Testing the correlations of four spins 3/2

Let Cᵢⱼ = 4⟨Sᵢ·Sⱼ⟩, with ħ = 1. Does any state have these values?
  (a) C₁₂ = −5.1, C₁₃ = −8, C₁₄ = −5.5, C₂₃ = −4.5, C₂₄ = −5.5, C₃₄ = −8.5
  (b) C₁₂ = −7.8, C₁₃ = −9.3, C₁₄ = 6.3, C₂₃ = 6.3, C₂₄ = −8.1, C₃₄ = −7.8
  (c) C₁₂ = −11.1, C₁₃ = −7.6, C₁₄ = 2.6, C₂₃ = 1.6, C₂₄ = −7.1, C₃₄ = −9.1
  (d) C₁₂ = −12.9, C₁₃ = −5.9, C₁₄ = 3.9, C₂₃ = 3.4, C₂₄ = −5.4, C₃₄ = −13.4

(a) Each lies in a pair's range, [−15, 9]. The total spin S of a group fixes Σ Sᵢ·Sⱼ over its pairs at [S(S+1) − Σ s(s+1)]/2, and two groups with largest spins a ≥ b have a scalar product of at least −b(a + 1). So sums of C have floors, which the tables test on each group of sites.

For three sites, the sum over all pairs is at least 4·(3/4 − 3·(15/4))/2, at S = 1/2. The sum from each site in turn to the rest, such as C₁₂ + C₁₃, is at least 4·(−3/2)·4.
sites | all pairs ≥ −21 | each site with the rest ≥ −24
1 2 3 | −17.6 | −13.1, −9.6, −12.5
1 2 4 | −16.1 | −10.6, −10.6, −11
1 3 4 | −22 | −13.5, −16.5, −14
2 3 4 | −18.5 | −10, −13, −14

So no state has them: C₁₃ + C₁₄ + C₃₄ = −8 − 5.5 − 8.5 = −22 is 4.8% beyond its floor.

(b) Each lies in a pair's range, [−15, 9].

sites | all pairs ≥ −21 | each site with the rest ≥ −24
1 2 3 | −10.8 | −17.1, −1.5, −3
1 2 4 | −9.6 | −1.5, −15.9, −1.8
1 3 4 | −10.8 | −3, −17.1, −1.5
2 3 4 | −9.6 | −1.8, −1.5, −15.9

For four sites, the sum over all pairs is at least 4·(0 − 4·(15/4))/2, at S = 0. The sum from each site in turn to the rest, such as C₁₂ + C₁₃ + C₁₄, is at least 4·(−3/2)·(11/2). The three ways of splitting them into two pairs give sums such as C₁₃ + C₁₄ + C₂₃ + C₂₄, of at least 4·(−3)·4.
sites | all pairs ≥ −30 | each site with the rest ≥ −33 | two against two ≥ −48
1 2 3 4 | −20.4 | −10.8, −9.6, −10.8, −9.6 | −4.8, −3, −33

All pass, which alone proves nothing. They belong to the mixture of 70% ↓₁↑₂↑₃↓₄, 20% (1,3)↓₂↑₄ and 10% (1,2)(3,4), where (i,j) is a singlet and an arrow a fully polarized spin.

(c) Each lies in a pair's range, [−15, 9].

sites | all pairs ≥ −21 | each site with the rest ≥ −24
1 2 3 | −17.1 | −18.7, −9.5, −6
1 2 4 | −15.6 | −8.5, −18.2, −4.5
1 3 4 | −14.1 | −5, −16.7, −6.5
2 3 4 | −14.6 | −5.5, −7.5, −16.2

sites | all pairs ≥ −30 | each site with the rest ≥ −33 | two against two ≥ −48
1 2 3 4 | −30.7 | −16.1, −16.6, −15.1, −13.6 | −10.5, −16, −34.9

So no state has them: C₁₂ + C₁₃ + C₁₄ + C₂₃ + C₂₄ + C₃₄ = −11.1 − 7.6 + 2.6 + 1.6 − 7.1 − 9.1 = −30.7 is 2.3% beyond its floor.

(d) Each lies in a pair's range, [−15, 9].

sites | all pairs ≥ −21 | each site with the rest ≥ −24
1 2 3 | −15.4 | −18.8, −9.5, −2.5
1 2 4 | −14.4 | −9, −18.3, −1.5
1 3 4 | −15.4 | −2, −19.3, −9.5
2 3 4 | −15.4 | −2, −10, −18.8

sites | all pairs ≥ −30 | each site with the rest ≥ −33 | two against two ≥ −48
1 2 3 4 | −30.3 | −14.9, −14.9, −15.9, −14.9 | −4, −19, −37.6

So no state has them: C₁₂ + C₁₃ + C₁₄ + C₂₃ + C₂₄ + C₃₄ = −12.9 − 5.9 + 3.9 + 3.4 − 5.4 − 13.4 = −30.3 is 1.0% beyond its floor.